Torsional levels of 2-chlorothiophenol

Let φ be the C(also bonded to C and Cl)–C–S–H dihedral angle of 2-chlorothiophenol (SMILES Sc1ccccc1Cl). In cm⁻¹, on 2π-periodic functions,

H = −F d²/dφ² + V, F = 9.51, V = 426 − 143 cos φ − 426 cos 2φ + 124 cos 3φ + 10 cos 4φ + 9 cos 5φ.

V was fitted to MP2/def2-TZVP energies along a relaxed scan (rms error 3 cm⁻¹), and F to the inverse reduced moment of inertia; the rounded numbers define H. Let E₀ < E₁ < … be the levels whose states are even in φ. Bound the ground level E₀ and the spacings above it, and find what they prove about the shape of 2-chlorothiophenol. All claims are about this model, not about experiment.

Bounds, including derived ones, the tabulated min U and any figure marked "at least", are rounded outwards (lower ones down, upper ones up). Percentages come from the printed numbers.

Between 0° and 180°, V peaks at 103° (917.1). The well at 0° has V = 0.00 and V″ = 346.00, so its harmonic quantum is √(2·9.51·346.00) = 81.12 and its harmonic ground level 40.56. The well at 180° has V = 20.00 and V″ = 2742.0, so its harmonic quantum is √(2·9.51·2742.0) = 228.37 and its harmonic ground level 134.19.

For any S(φ), Barta's inequality with exp S gives E₀ ≥ min U, where U = V − 9.51(S″ + S′²). A cosine series S makes U a polynomial in cos φ, whose minimum is checked by Sturm's theorem.

S = cos φ gives U ≈ 421.2 − 133.5 cos φ − 421.2 cos 2φ + 124.0 cos 3φ + 10.0 cos 4φ + 9.0 cos 5φ, with the minima 9.5 at 0° and 10.5 at 180°.

S = 1.3 cos φ + 0.9 cos 2φ gives a U with the minima 40.52 at 18° and 41.87 at 180°.

S = 5.0506 cos φ + 1.2956 cos 2φ − 0.5509 cos 3φ gives a U with the minima 50.1240 at 12°, 50.1269 at 37° and 68 at 180°.

cosines in S | best min U found | distance to the upper bound 50.192450, relative to the zero-point energy 50.2 | time
1 | 9.5 | 81% | 60 ms
2 | 40.5 | 19% | 90 ms
3 | 50.124 | 0.14% | 100 ms
4 | 50.127 | 0.13% | 200 ms
6 | 50.1910 | 0.0029% | 400 ms
8 | 50.192394 | 0.00011% | 800 ms

Excited levels need another argument. Keep cos mφ for m ≤ M. Within the omitted waves H ≥ 9.51m², and only the first 5 of them couple back, so a finite matrix bounds every level from below. That floor passes E₁ only from m ≈ √(129.8/9.51) = 3.7. The upper ends are Ritz values, and the results after this table use M = 20. Rows that would repeat the one above are left out.

M | E₀ | E₁ | time
4 | [33, 53] | [73, 157] | 7 ms
8 | [50.1900, 50.1973] | [129.53, 130.28] | 8 ms
12 | [50.192449, 50.192450] | [129.8400, 129.8416] | 10 ms
16 | [50.192449, 50.192450] | [129.840398, 129.840399] | 10 ms

In this table Barta's bound with 4 cosines is passed at M = 8. The lowest harmonic level, 40.56, is too low by at least 9.6.

With E₁ in [129.840398, 129.840399], the spacing E₁ − E₀ is 79.647 to 79.648. The same truncation works in the other sector, where the bounds are subtracted before rounding. Among sin mφ, the lowest level is 110.98 to 110.99 above E₀. E₀ is about 866.9 below the lowest peak, at 103°.

Which levels belong to the well at 180°? A Ritz vector's residual, over the certified distance to the neighbouring levels, bounds the error in any probability (Davis–Kahan), here by 1×10⁻⁵. The weights from 103° to 180°, with its symmetric images, are:

level | energy | weight
E₀ | [50.192449, 50.192450] | ≤ 0.001
E₁ | [129.840398, 129.840399] | ≥ 0.999

So E₁ is the first of these levels to lie mostly in that range, and it is below the well's rim, 917.1. That conformer of 2-chlorothiophenol is 79.647 to 79.648 cm⁻¹ above the ground level. Against the well at 0°, the minima alone would say 20.00, and the harmonic levels 93.63.

Gaps and ratios use the printed bounds unless stated. Intermediate decimals and uncertified values are each rounded from full precision, but the harmonic levels and the differences between wells use the printed ones.